A lower bound from overlapping impurity models for a C₁₄H₁₄ non-Kekulé diradical with one hexagon in the Hubbard model

The molecule is C₁₄H₁₄, with the SMILES [CH2]C(=C)C(C=C)=C([CH2])c1ccccc1. Its 14 carbons, numbered in that order, have one π orbital each, and the 14 bonds are 1–2–3, 4–5–6, 7–8, 9–10–11–12–13–14, 2–4, 4–7, 7–9 and 9–14. The Hamiltonian is H = −t Σ hᵢⱼ + U Σ nᵢ↑nᵢ↓, where hᵢⱼ = Σσ (c†ᵢσ cⱼσ + h.c.) hops along a bond. Here t = 1 and U = 3, so energies are in units of t.

We bound E₀, the lowest energy of this finite lattice model with 14 π electrons, by writing H as small impurity models plus free electrons.

Bounds are rounded outwards (lower ones down, upper ones up). Gaps and their percentages come from the printed numbers.

The Hückel levels are ±2.305, ±1.959, ±1.414, ±1.156, ±1, ±0.717 and 0 (twice), so 14 free electrons leave an open shell, with two in the two orbitals at 0. The best determinant found, with Sᶻ = 1, gives −8.183 and a matrix-product state of bond dimension 320 gives E₀ ≤ −9.516. The difference, 1.333, serves as the correlation energy.

Let P be the spin-summed density matrix of free electrons at a temperature τ. For τ = 0.7, the best of seven tried for single atoms, the chemical potential is 0.00 and the occupations, each rounded from its full value, are 1.93, 1.89, 1.77, 1.68, 1.61, 1.47, 1.00 (×2), 0.53, 0.39, 0.32, 0.23, 0.11 and 0.07. In P, atom i is tied to just one other orbital, its bath fᵢ ∝ Σ Pᵢⱼcⱼ over j ≠ i. Since 3n↑n↓ = 1.5(n − 1)² + 1.5(n − 1), we take from H, for each atom, the two-orbital piece 1.5(nᵢ − 1)² − vΣσ(c†ᵢσfᵢσ + h.c.), with fᵢ normalized. What remains has no interaction, and the lowest energies of all the parts add up to a lower bound, although the fᵢ overlap. A piece's lowest energy is 0.75 − √(0.5625 + 4v²). Below, fᵢ is row i of 100P, rounded and without its smallest entries, for the first of the equivalent atoms; v is tuned; and the slack is the piece's mean in the symmetry-averaged trial state less its bound.

atoms | fᵢ ∝ | v | energy ≥ | slack
1, 3 | 50c₂ − 5c₅ − 4c₇ | 0.32 | −0.2360 | 0.113
2 | 50c₁ + 50c₃ + 41c₄ − 5c₆ − 4c₈ − 3c₉ | 0.99 | −1.3673 | 0.124
4 | 46c₅ + 42c₇ + 41c₂ − 4c₁₀ − 4c₁₄ | 0.52 | −0.5323 | 0.183
5 | 56c₆ + 46c₄ − 5c₁ − 5c₃ − 5c₈ − 4c₉ | 0.7 | −0.8383 | 0.080
6 | 56c₅ − 5c₂ − 5c₇ | 0.36 | −0.2897 | 0.074
7 | 51c₈ + 42c₄ + 41c₉ − 5c₆ − 4c₁ − 4c₃ − 4c₁₁ − 4c₁₃ | 0.79 | −0.9990 | 0.125
8 | 51c₇ − 5c₅ − 5c₁₀ − 5c₁₄ − 4c₂ | 0.32 | −0.2360 | 0.090
9 | 46c₁₀ + 46c₁₄ + 41c₇ − 10c₁₂ − 4c₅ − 3c₂ | 0.62 | −0.6992 | 0.106
10, 14 | 51c₁₁ + 46c₉ − 11c₁₃ − 5c₈ − 4c₄ | 0.55 | −0.5814 | 0.079
11, 13 | 51c₁₀ + 50c₁₂ − 11c₁₄ − 4c₇ | 0.6 | −0.6651 | 0.068
12 | 50c₁₁ + 50c₁₃ − 10c₉ | 0.61 | −0.6821 | 0.079

The 14 pieces add up to at least −8.6089. H's one-body matrix less theirs has eigenvalues e = ±0.7406, ±0.4297, ±0.0861, ±0.0077, ±0.0022, ±0.0017 and 0 (twice), and the remainder is Σ e(n − 1) over those orbitals. With 14 electrons Σ e(n − 1) is at least −2.536, so E₀ ≥ −2.536 − 8.6089 = −11.1449. The 14 pieces' slacks add up to 1.381, which is 85% of the 1.6289 between this and the upper bound.

With P unrounded, τ sets how far the baths reach. A piece can also be a bond with its baths (orthogonalized to it and each other), any one-body terms and tuned shares of U. Each bound is found and verified in about 0.2 s for atoms and 0.8 s for bonds, and gaps are shares of the correlation energy.

τ | neighbours' share of Σ Pᵢⱼ², i ≠ j | E₀ ≥ from 14 atoms | gap | E₀ ≥ from 14 bonds | gap
0.1 | 90% | −11.565 | 154% | −10.298 | 59%
0.2 | 91% | −11.494 | 148% | −10.275 | 57%
0.3 | 93% | −11.352 | 138% | −10.218 | 53%
0.5 | 96% | −11.164 | 124% | −10.094 | 43%
0.7 | 98% | −11.142 | 122% | −10.015 | 37%
1 | 99% | −11.220 | 128% | −10.002 | 36%
2 | 99.9% | −11.426 | 143% | −10.159 | 48%

At τ = 1, the 18 connected triples with their baths (up to six orbitals, 34 s) give E₀ ≥ −9.770, a gap of 19%. Without baths, the bounds and gaps are −17.102 (569%) for atoms, −14.463 (371%) for bonds, −11.825 (173%) for triples and −10.353 (63%) for connected sets of four. At best, −9.770 ≤ E₀ ≤ −9.516. At other U, the best of those temperatures give:

U | best determinant | E₀ ≤ | τ | E₀ ≥ from atoms | gap | τ | E₀ ≥ from bonds | gap
0.5 | −15.470 | −15.525 | 0.1 | −15.809 | 516% | 0.1 | −15.596 | 129%
1 | −13.857 | −14.075 | 0.2 | −14.656 | 267% | 0.3 | −14.244 | 78%
2 | −10.746 | −11.550 | 0.5 | −12.720 | 146% | 0.7 | −11.895 | 43%
4 | −6.480 | −7.930 | 1 | −9.831 | 131% | 1 | −8.480 | 38%
8 | −3.430 | −4.501 | 2 | −6.314 | 169% | 2 | −5.006 | 47%